Ising triangular-lattice fragment of five spins with a mode that stretches one bond and shortens another

With Pauli matrices X, Y, Z, and no cut-off on the quanta, whose energy is the unit,
H = h + a†a + gV(a + a†), g = 1,
h = X₁ + X₂ + X₃ + X₄ + X₅ + 0.5(Z₁Z₂ + Z₂Z₃ + Z₂Z₅ + Z₃Z₄ + Z₃Z₅ + Z₄Z₅),
V = Z₂Z₅ − Z₃Z₄.
Enclose the lowest energy E.

Bounds are rounded outwards (lower ones down, upper ones up). Gaps come from the printed numbers.

h has the lowest level −5.310. With |A|² = A†A, dropping |a + gV|² leaves h − V² ≥ −7.690, where
V² = 2 − 2Z₂Z₃Z₄Z₅.
The bound ignores the commutators
C = [h, V] = −2i(Y₂Z₅ + Z₂Y₅ − Y₃Z₄ − Z₃Y₄),
D = [V, C] = −4(X₂ + X₃ + X₄ + X₅),
C†C = 16 + 8(X₂X₅ + X₃X₄) − 8(Y₂Y₃Z₄Z₅ + Y₂Z₃Y₄Z₅ + Z₂Y₃Z₄Y₅ + Z₂Z₃Y₄Y₅).

Eigenstates have ⟨[H, Va]⟩ = ⟨(C − V)a − gV²⟩ = 0. Adding cg times this and its adjoint turns the square into |a + g(1 − c)V − gcC|², and leaves h − g²[(1 + c²)V² − c(1 − c)D + c²C†C]. Its lowest level, a lower bound on E for any c, is at least −7.313 at c = 0.03, −7.102 at 0.05, −6.699 at 0.1, −6.775 at 0.15 and −7.881 at 0.2 (near the best of eleven values tried, 9 ms in all). For c = 0.1 the operator is
h − 1.01V² + 0.09D − 0.01C†C = −2.18 + X₁ + 0.64(X₂ + X₃ + X₄ + X₅) + 0.5(Z₁Z₂ + Z₂Z₃ + Z₂Z₅ + Z₃Z₄ + Z₃Z₅ + Z₄Z₅) − 0.08(X₂X₅ + X₃X₄) + 0.08(Y₂Y₃Z₄Z₅ + Y₂Z₃Y₄Z₅ + Z₂Y₃Z₄Y₅ + Z₂Z₃Y₄Y₅) + 2.02Z₂Z₃Z₄Z₅.

The adiabatic bound works with the coordinate q = (a + a†)/2 instead. The zero-point energy of an oscillator of frequency κ gives a†a ≥ (1 − κ²)q² − (1 − κ)/2, and what is left can be minimized at each q. The lowest level of h + 2qV is concave in q, so it lies above its chords, and its slope is at most 4 in size. At q = −2.4, −2, …, 2.4 it is at least −11.741, −10.259, −8.835, −7.514, −6.384, −5.594, −5.31, −5.599, −6.39, −7.519, −8.838, −10.261, −11.742. With κ = 0.1 the worst piece is −3.146 − 3.5575q + 0.99q² − 0.45, at q ≈ 1.797, so E ≥ −6.792. A finer grid gives −6.782 at κ = 0.1, and a coherent state at q = 1.8 gives E ≤ −6.299.

Ritz gives −5.670 with 1 quantum, −5.856 with 2, −6.138 with 4, −6.362 with 8 and −6.3814165 with 16. From below, E ≥ x if every 32×32 pivot Fₙ = h + n − x − (n + 1)g²VFₙ₊₁⁻¹V is positive, where a completed square shows Fₙ ≥ n/2 for large n. With that and Ritz at 32 quanta, E is in [−6.3814180, −6.3814179] (60 ms). Relative to the shift from h's level (≈ 1.07) the gaps are 122% (square), 30% (commutator) and 37% (adiabatic).

uncertified means | h | V² | D | C†C
lowest level at c = 0 | −4.82 | 2.87 | 13.77 | 17.52
at c = 0.1 | −4.50 | 3.12 | 12.14 | 13.64
Ritz state, with ⟨a†a⟩ ≈ 2.7 | −3.41 | 3.40 | 7.75 | 28.00

As g varies, with the lower bounds on the left:
g | square | commutator (c) | adiabatic (κ) | E | coherent state
0.25 | −5.427 | −5.353 (0.15) | −5.341 (0.94) | [−5.334, −5.333] | −5.309
0.5 | −5.805 | −5.493 (0.15) | −5.445 (0.75) | [−5.414, −5.413] | −5.309
0.75 | −6.521 | −5.790 (0.2) | −5.712 (0.3) | [−5.611, −5.610] | −5.314
1 | −7.690 | −6.699 (0.1) | −6.782 (0.1) | [−6.382, −6.381] | −6.299
1.5 | −11.756 | −10.986 (0.05) | −11.375 (0.05) | [−10.887, −10.886] | −10.875
2 | −18.251 | −17.789 (0.03) | −18.255 (0) | [−17.758, −17.757] | −17.754